A one-dimensional mixture of two Bose gases and two Fermi gases with contact repulsion

Spinless particles fill an infinite line, with ħ = 1, total density 1 and pair potentials λc δ(x − x′). We bound the ground-state energy per particle, E, at λ = 0.02, 0.1, 0.5 and 10.

Species | Density | Mass | c with A | c with B | c with C | c with D
A (boson) | 0.3 | 1 | 2 | 1 | 3 | 1
B (boson) | 0.2 | 1 | 1 | 2 | 1 | 0
C (fermion) | 0.1 | 1 | 3 | 1 | – | 1
D (fermion) | 0.4 | 1 | 1 | 0 | 1 | –

Bounds on E and e(γ) are rounded outwards (lower ones down, upper ones up). Gaps come from the printed numbers.

A Lieb–Liniger gas of density n, inverse mass μ and coupling g has the energy density μn³e(γ)/2, with γ = g/(μn). Here e rises from γ at weak coupling to π²/3, and is enclosed from its integral equation, at the unrounded γ. The lowest state of any symmetry is bosonic, so this is a lower bound for any set of species that share μ and g. Split H into such pieces, where the μ's of those that hold a species add to at most its 1/mass, and the g's of those that hold a pair to at most its λc. The pieces' energies add to a lower bound. Like fermions never meet, so their coupling counts as ∞.

λ | Piece | n | μ | g | γ | e(γ) ≥ | Energy
0.02 | ABC | 0.6 | 0.17 | 0.02 | 0.196 | 0.16171 | 0.002969
0.02 | ACD | 0.8 | 0.011 | 0.02 | 2.27 | 1.1412 | 0.003214
0.02 | B | 0.2 | 0.83 | 0.02 | 0.120 | 0.10367 | 0.000344
0.02 | C | 0.1 | 0.819 | ∞ | ∞ | 3.2898 | 0.001347
0.02 | D | 0.4 | 0.989 | ∞ | ∞ | 3.2898 | 0.104116
So E ≥ 0.11199. Unused coupling: AC 0.02.
0.1 | ABC | 0.6 | 0.64 | 0.1 | 0.260 | 0.20838 | 0.01440
0.1 | ACD | 0.8 | 0.054 | 0.1 | 2.31 | 1.1546 | 0.01596
0.1 | B | 0.2 | 0.36 | 0.1 | 1.39 | 0.81610 | 0.00118
0.1 | C | 0.1 | 0.306 | ∞ | ∞ | 3.2898 | 0.00050
0.1 | D | 0.4 | 0.946 | ∞ | ∞ | 3.2898 | 0.09959
So E ≥ 0.1316. Unused coupling: AC 0.1.
0.5 | ABC | 0.6 | 0.75 | 0.5 | 1.11 | 0.6923 | 0.0561
0.5 | ACD | 0.8 | 0.25 | 0.5 | 2.50 | 1.211 | 0.0775
0.5 | B | 0.2 | 0.25 | 0.5 | 10.0 | 2.310 | 0.0023
0.5 | D | 0.4 | 0.75 | ∞ | ∞ | 3.289 | 0.0789
So E ≥ 0.214. Unused coupling: AC 0.5.
10 | ACD | 0.8 | 1 | 10 | 12.5 | 2.461 | 0.6300
10 | B | 0.2 | 1 | 20 | 100 | 3.162 | 0.0126
So E ≥ 0.642. Unused coupling: AA 10, AB 10, AC 20, BC 10.

From above, a group of species shares one Lieb–Liniger wavefunction, with μ averaged over its particles and g over its pairs. Groups that overlap are independent, and add the mean field λc n n′ for each two of their species. Separate domains divide the line; n is then the density inside one, and its energy is weighted by its share.

λ | Group | Domain (share) | n | μ | g | γ | e(γ) ≤ | Energy
0.02 | A | 1 (1) | 0.3 | 1 | 0.04 | 0.133 | 0.11383 | 0.001537
0.02 | B | 1 (1) | 0.2 | 1 | 0.04 | 0.200 | 0.16463 | 0.000659
0.02 | C | 1 (1) | 0.1 | 1 | ∞ | ∞ | 3.2899 | 0.001645
0.02 | D | 1 (1) | 0.4 | 1 | ∞ | ∞ | 3.2899 | 0.105277
Mean field adds 0.006600, so E ≤ 0.11572.
0.1 | A | 1 (1) | 0.3 | 1 | 0.2 | 0.667 | 0.4641 | 0.00627
0.1 | B | 1 (1) | 0.2 | 1 | 0.2 | 1.00 | 0.6393 | 0.00256
0.1 | C | 1 (1) | 0.1 | 1 | ∞ | ∞ | 3.290 | 0.00165
0.1 | D | 1 (1) | 0.4 | 1 | ∞ | ∞ | 3.290 | 0.10528
Mean field adds 0.03300, so E ≤ 0.1488.
0.5 | AB | 1 (1) | 0.5 | 1 | 0.76 | 1.52 | 0.8705 | 0.0544
0.5 | C | 1 (1) | 0.1 | 1 | ∞ | ∞ | 3.290 | 0.0016
0.5 | D | 1 (1) | 0.4 | 1 | ∞ | ∞ | 3.290 | 0.1053
Mean field adds 0.1350, so E ≤ 0.297.
10 | A | 1 (0.35) | 6/7 | 1 | 20 | 23.3 | 2.795 | 0.3080
10 | B | 2 (0.52) | 5/13 | 1 | 20 | 52.0 | 3.052 | 0.0451
10 | D | 2 (0.52) | 10/13 | 1 | ∞ | ∞ | 3.290 | 0.3893
10 | C | 3 (0.13) | 10/13 | 1 | ∞ | ∞ | 3.290 | 0.0973
So E ≤ 0.840.

Method | λ = 0.02 | λ = 0.1 | λ = 0.5 | λ = 10
E ≥, pieces of one species (0.03 s per λ) | 0.10911 | 0.1157 | 0.133 | 0.161
E ≥, pieces of up to two species (0.09 s) | 0.11103 | 0.1259 | 0.184 | 0.477
E ≥, pieces of up to three species (0.1 s) | 0.11199 | 0.1316 | 0.214 | 0.642
E ≥, pieces of up to four species (0.1 s) | 0.11199 | 0.1316 | 0.214 | 0.642
E ≤, all independent | 0.11572 | 0.1488 | 0.299 | 3.462
E ≤, one group | 1.64494 | 1.6450 | 1.645 | 1.645
E ≤, all apart | 0.30198 | 0.4298 | 0.716 | 1.496
E ≤, best grouping | 0.11572 | 0.1488 | 0.297 | 0.840
best gap/upper bound | 3.2% | 12% | 28% | 24%